Necessary and sufficient conditions for the finite-range well r³(1 − r²) to bind

In the continuum in three dimensions, H = −∇² − g v(r) (ħ = 1, mass ½), with v(r) = r³(1 − r²) for r < 1 and v = 0 beyond. For angular momenta ℓ = 0, 1, 2, 4, 5, 7 and 12, bound the coupling at which the first bound state appears.

Bounds and their coefficients are rounded outwards (lower bounds down, sufficient couplings up). The table of lower bounds and the errors come from the printed numbers.

With t = ln r and λ = ℓ + ½, a sector binds exactly when some w(t), which stands for √r times the radial function, has ∫(w′² + λ²w²) dt < g∫q w² dt, where q = r²v. Hölder's inequality and the sharp Sobolev inequality on the line then require g^p I(p) ≥ C(2λ)^(2p−1), with I(p) = ∫q^p dt and C = p^p Γ(p)²/((p − 1)^(p−1) Γ(2p)) (Glaser–Martin–Grosse–Thirring). p = 1 is Bargmann's condition.

I(1) = ∫₀¹ [r⁴ − r⁶] dr = 1/5 − 1/7 = 2/35 ≈ 0.0571429, so g ≥ 35λ
I(5/4) ≈ 0.0297555, so g ≥ 42.905λ^(6/5)
I(3/2) ≈ 0.0159029, so g ≥ 40.382λ^(4/3)
I(2) = ∫₀¹ [r⁹ − 2r¹¹ + r¹³] dr = 1/10 − 1/6 + 1/14 = 1/210 ≈ 0.00476190, so g ≥ 33.466λ^(3/2)
I(3) = ∫₀¹ [r¹⁴ − 3r¹⁶ + 3r¹⁸ − r²⁰] dr = 1/15 − 3/17 + 3/19 − 1/21 = 16/33915 ≈ 0.000471768, so g ≥ 24.804λ^(5/3)
I(4) = ∫₀¹ [r¹⁹ − 4r²¹ + 6r²³ − 4r²⁵ + r²⁷] dr = 1/20 − 2/11 + 1/4 − 2/13 + 1/28 = 1/20020 ≈ 0.0000499500, so g ≥ 20.410λ^(7/4)
I(6) = ∫₀¹ [r²⁹ − 6r³¹ + 15r³³ − 20r³⁵ + 15r³⁷ − 6r³⁹ + r⁴¹] dr = 1/30 − 3/16 + 15/34 − 5/9 + 15/38 − 3/20 + 1/42 = 1/1627920 ≈ 6.14281×10⁻⁷, so g ≥ 16.182λ^(11/6)
p → ∞ is Hardy's bound. q peaks at r ≈ 0.845, where dq/dr = 5r⁴ − 7r⁶ vanishes, and q ≤ 0.12321 gives g ≥ 8.1162λ².

The resulting lower bounds on g are:
ℓ | p = 1 | 5/4 | 3/2 | 2 | 3 | 4 | 6 | ∞
0 | 17.5 | 18.6 | 16.0 | 11.8 | 7.81 | 6.06 | 4.54 | 2.02
1 | 52.5 | 69.7 | 69.3 | 61.4 | 48.7 | 41.4 | 34.0 | 18.2
2 | 87.5 | 128 | 137.0 | 132.2 | 114 | 101 | 86.8 | 50.7
4 | 157 | 260 | 300 | 319.4 | 304 | 283 | 255 | 164
5 | 192 | 331 | 392 | 431 | 425 | 403 | 368 | 245
7 | 262 | 481 | 592 | 687 | 712 | 693 | 650 | 456
12 | 437 | 888 | 1171 | 1479 | 1669 | 1696 | 1659 | 1268

Martin's s-wave condition is g² ∫v dr ∫r²v dr ≥ 1. Here ∫v dr = 1/4 − 1/6 = 1/12 ≈ 0.0833333 and ∫r²v dr = 1/6 − 1/8 = 1/24 ≈ 0.0416667, so g ≥ 16.9.

Any trial w gives a sufficient coupling, the left side's integral over the right's. Calogero's has a kink at r = R, and the Sobolev optimizers are smooth.
ℓ = 0: √min(r/R, R/r) with R = 0.77 gives 1/0.048297, or 20.71. √sech(ln(r/0.72)) gives (3π/8)/0.0556186, or 21.2.
ℓ = 1: min(r/R, R/r)^(3/2) with R = 0.78 gives 3/0.036717, or 81.8. √sech(3 ln(r/0.75)) gives (9π/8)/0.0484843, or 72.90.
ℓ = 2: min(r/R, R/r)^(5/2) with R = 0.79 gives 5/0.029467, or 170. √sech(5 ln(r/0.77)) gives (15π/8)/0.0413894, or 142.32.
ℓ = 4: min(r/R, R/r)^(9/2) with R = 0.81 gives 9/0.020917, or 431. sech(9 ln(r/0.78)/2) gives 12/0.0362985, or 330.6.
ℓ = 5: min(r/R, R/r)^(11/2) with R = 0.81 gives 11/0.018211, or 605. sech(11 ln(r/0.79)/2) gives (44/3)/0.0325430, or 450.7.
ℓ = 7: min(r/R, R/r)^(15/2) with R = 0.82 gives 15/0.014393, or 1043. sech²(15 ln(r/0.79)/4) gives 24/0.0325810, or 736.7.
ℓ = 12: min(r/R, R/r)^(25/2) with R = 0.83 gives 25/0.0093224, or 2682. sech³(25 ln(r/0.81)/6) gives (320/7)/0.0264140, or 1731.

A validated node count gives the true thresholds, and relative errors are measured from the middle of its interval. The table has them for the better upper bound and for the best finite p above. Its last columns share out the latter's loss, unless that is negligible, between the two inequalities, in the true state (uncertified).
ℓ | between | upper bound's error | p | its error | Hölder's share | Sobolev's
0 | 19.736 and 19.737 | 4.9% | 5/4 | 5.8% | 81% | 19%
1 | 72.188 and 72.189 | 0.99% | 5/4 | 3.4% | 78% | 22%
2 | 141.355 and 141.356 | 0.68% | 3/2 | 3.1% | 83% | 17%
4 | 328.56 and 328.57 | 0.62% | 2 | 2.8% | 83% | 17%
5 | 446.34 and 446.35 | 0.98% | 2 | 3.4% | 78% | 22%
7 | 730.01 and 730.02 | 0.92% | 3 | 2.5% | 76% | 24%
12 | 1719.8 and 1719.9 | 0.65% | 4 | 1.4% | 73% | 27%